Lower bounds from spin-reflection positivity for a ring of 12 sites in the Hubbard model

The 12 sites have one orbital each, and the 12 bonds are 1–2–…–12 and 1–12. The Hamiltonian is H = −t Σ hᵢⱼ + U Σ nᵢ↑nᵢ↓, where hᵢⱼ = Σσ (c†ᵢσ cⱼσ + h.c.) hops along a bond. Here t = 1 and U = 4, so energies are in units of t.

E(M) is the lowest energy of this finite lattice model with 12 electrons and Sᶻ = M, that is, with total spin at least M. We certify these energies and the spin gap.

Bounds are rounded outwards (lower ones down, upper ones up), unless marked ≈. Differences and percentages come from the printed numbers, and errors marked < are rounded up.

Sites 1, 3, 5, 7, 9 and 11 form one sublattice, against six in the other, and we start from half the difference, M = 0. Exchange particles and holes for the down spins, with a sign on one sublattice. A state becomes a 924×924 matrix W, indexed by the occupations a of six up electrons and b of six down holes. H acts as L(W) = TW + WT + D∘W, where T is the spinless hopping, ∘ multiplies entries, and D(a, b) = 24 − 4a·b. The cross term is minus a Gram matrix.

Replacing a Hermitian W by |W| can't raise that term and changes no other, so some lowest state has W₀ ⪰ 0 (Lieb). If W ≻ 0 and L(W) ⪰ eW, then E(0) tr(W₀W) = tr(W₀L(W)) ≥ e tr(W₀W). This matrix form of Barta's bound needs only 924×924 factorizations for 853,776 amplitudes. The one-electron levels are ±2, ±1.732 (twice), ±1 (twice) and 0 (twice). W = 1 has L(W) = 2T, so the lowest six give e ≈ 2×(−7.464) = −14.928. The best determinant found gives −5.62906 and a converged Lanczos vector −6.92035. Errors below are measured from the latter, as shares of the correlation energy between the two, 1.29129.

The matrix exp(−βT) is a projected spin-density-wave state, and multiplying its entries by exp(−gD), a Gutzwiller factor, keeps it positive. With tr W² = 1 and δ = 10⁻⁷ added to the diagonal, the largest e and the Rayleigh quotient bracket E(0) (a dash is below −100):

β | g = 0 | g = 0.05 | g = 0.1 | g = 0.2 | g = 0.3
0.3 | [−8.9, −5.1] | [−9.7, −4.6] | [−10.4, −4.1] | [−11.6, −3.0] | [−12.6, −2.1]
0.5 | [−20, −5.97] | [−8.1, −5.92] | [−8.6, −5.5] | [−10.1, −4.4] | [−11.4, −3.3]
0.7 | [−56, −5.8] | [−19, −6.27] | [−7.91, −6.29] | [−9.1, −5.4] | [−10.5, −4.2]
1.5 | [–, −4.1] | [−57, −5.5] | [−22, −6.37] | [−9.9, −6.69] | [−9.5, −5.7]
3 | [–, −3.4] | [−70, −4.9] | [−36, −5.92] | [−19, −6.63] | [−15.5, −5.99]
10 | [–, −3.2] | [−88, −4.7] | [−50, −5.8] | [−29, −6.57] | [−21, −5.99]

The best lower bound here, at β = 0.7 and g = 0.1, errs by 77%, and the best upper bound, at β = 1.5 and g = 0.2, by 18%. Lanczos vectors grown from W = 1 needn't be positive, so δ is tuned for their lower bounds.

steps | least eigenvalue of W | δ | E(0) ≥ | error | E(0) ≤ | error
4 | −0.02 | 0.1 | −10.34 | 265% | −5.710 | 94%
8 | −0.006 | 0.03 | −8.99 | 160% | −6.752 | 13%
12 | −0.002 | 0.01 | −9.15 | 173% | −6.902 | 1.4%
16 | −2×10⁻⁴ | 0.001 | −7.62 | 54% | −6.9191 | 0.097%
24 | −6×10⁻⁷ | 10⁻⁴ | −6.980 | 4.6% | −6.92035 | <0.0008%

After 66 Lanczos steps, W's eigenvalues begin 0.514, 0.514, 0.173, 0.173 and 0.173. With δ = 10⁻⁹ it proves −6.92036 ≤ E(0) ≤ −6.92035, in 4.9 s. Other sectors go the same way.

M | size of W | free electrons | E(M) ≥ | E(M) ≤ | E(M) − E(M − 1)
0 | 924 | −14.928 | −6.9204 | −6.9203 | –
1 | 792 | −14.928 | −6.6702 | −6.6701 | [0.2501, 0.2503]
2 | 495 | −12.928 | −5.8602 | −5.8601 | [0.8099, 0.8101]
3 | 220 | −10.928 | −4.6993 | −4.6992 | [1.1608, 1.1610]
4 | 66 | −7.464 | −3.2508 | −3.2507 | [1.4484, 1.4486]
5 | 12 | −4.000 | −1.6570 | −1.6569 | [1.5937, 1.5939]
6 | 1 | 0.000 | 0.0000 | 0.0000 | [1.6569, 1.6570]

So the ground state is a singlet, and the lowest state of higher spin is 0.2501 to 0.2503 above it, against 0.000 for free electrons.